Lower bounds from smaller clusters, for charges (−1, −3, +3, +1) of masses (2, 2, 1.5, 1) in a plane

Four point charges move in a continuous plane, with H = Σ pᵢ²/2mᵢ + Σᵢ<ⱼ qᵢqⱼ/rᵢⱼ and ħ = 1. Particles 1 to 4 have charges −1, −3, +3, +1 and masses 2, 2, 1.5, 1. E is the bottom of the spectrum, at zero total momentum. Labels such as 13 name groups of particles. Bound E by splitting H.

Bounds are rounded outwards (lower ones down, upper ones up). Gaps, and percentages of them, come from the printed numbers.

If H is split into pieces, E is at least the sum of their ground energies. An attraction −g/r with kinetic energy νk²/2, where the momentum k is conjugate to the separation, has the ground energy −2g²/ν. An isolated pair has ν = 1/mᵢ + 1/mⱼ:
attracting pairs | g | ν | energy alone
13 | 3 | 7/6 | −108/7
14 | 1 | 1.5 | −4/3
23 | 9 | 7/6 | −972/7
24 | 3 | 1.5 | −12

Drop the repulsions (12, 34) and divide each particle's kinetic energy equally among its attractions. Rounded down, the pairs get ν₁₃ = ν₂₃ = 7/12; ν₁₄ = ν₂₄ = 0.75, so E ≥ −2[9/(7/12) + 1/0.75 + 81/(7/12) + 9/0.75] ≥ −335.24. Better, particle 1 gives all to 13; 2 gives all to 23; 3 gives all to 23; 4 gives 0.25 to 14 and 0.75 to 24. Then ν₁₃ = 0.5; ν₁₄ = 0.25; ν₂₃ = 7/6; ν₂₄ = 0.75, and E ≥ −2[9/0.5 + 1/0.25 + 81/(7/6) + 9/0.75] ≥ −206.86.

At zero total momentum p₁ can be eliminated, and any combination Σcₙpₙ with cⱼ − cᵢ = 1 (and c₁ = 0) is conjugate to the separation of i and j. A semidefinite program picks
k₁₃ = 0.888p₂ + p₃ + 0.664p₄, ν₁₃ = 0.815
k₁₄ = 0.32p₂ + 0.31p₃ + p₄, ν₁₄ = 0.397
k₂₃ = −0.494p₂ + 0.506p₃ − 0.089p₄, ν₂₃ = 1.153
k₂₄ = −0.178p₂ − 0.127p₃ + 0.822p₄, ν₂₄ = 1.084
To three decimals, Σνk² is 0.999p₂² + 1.166p₃² + 1.498p₄² + 0.999p₂·p₃ + 0.999p₂·p₄ + 0.998p₃·p₄, and twice the kinetic energy is p₂² + 1.167p₃² + 1.5p₄² + p₂·p₃ + p₂·p₄ + p₃·p₄. Unrounded, the latter minus the former is positive semidefinite. So E ≥ −2[9/0.815 + 1/0.397 + 81/1.153 + 9/1.084] ≥ −184.24.

A triple can also keep part of a repulsion. Each takes a positive part of the kinetic form, which fixes its three ν (rounded here, with their shares of the isolated values; the rest of each is spent in triples that lack that pair). Its energy is at least inf (hφ)/φ for its Hamiltonian h and any φ > 0 (Barta). Here log φ is a polynomial of 255 terms in compactified distances, and Bernstein expansions verify the infimum. With optimized shares:
134: potential −0.03/r₁₃ − 0.46/r₁₄ + 0.03/r₃₄, with ν₁₃ = 0.1074 (9.2%), ν₁₄ = 0.6443 (43%), ν₃₄ = 0.2514 (15%). Its pair 14 alone would have −0.657, and the triple is above −0.664.
234: potential −3.96/r₂₃ − 2.97/r₂₄ + 2.97/r₃₄, with ν₂₃ = 0.5132 (44%), ν₂₄ = 0.7073 (47%), ν₃₄ = 0.4938 (30%). Its pair 23 alone would have −61.11, and the triple is above −61.456.
123: potential −2.97/r₁₃ − 5.04/r₂₃ + 2.97/r₁₂, with ν₁₃ = 0.7376 (63%), ν₂₃ = 0.6535 (56%), ν₁₂ = 0.3990 (40%). Its pair 23 alone would have −77.74, and the triple is above −78.240.
124: potential −0.54/r₁₄ − 0.03/r₂₄ + 0.03/r₁₂, with ν₁₄ = 0.7617 (51%), ν₂₄ = 0.3114 (21%), ν₁₂ = 0.0991 (9.9%). Its pair 14 alone would have −0.766, and the triple is above −0.772.
So E ≥ −0.664 − 61.456 − 78.240 − 0.772 ≥ −141.14.

From above, the separately calculated fragments 14 + 23 give E ≤ −140.19, which 200 correlated Gaussians don't improve. Relative to that energy:
pieces | E ≥ | gap | seconds
pairs, equal shares | −335.24 | 139% | –
pairs, tuned shares | −206.86 | 48% | –
pairs, mixed momenta | −184.24 | 31% | 0.04
triples | −141.14 | 0.68% | 110
Thus −141.14 ≤ E ≤ −140.19, from the row for triples. Triples close 98% of the gap that pairs leave.

The rest is uncertified. The triples' own trial energies add up to −140.29, so up to about 89% of their gap comes from bounding them, and the rest from the splitting. With the repulsions dropped, the best triples would give about −182. The last column is the loss, relative to |E|, of the best splitting without that triple and its copies.
triple | loss without it
134 | under 0.5%
234 | 9.5%
123 | 15%
124 | under 0.5%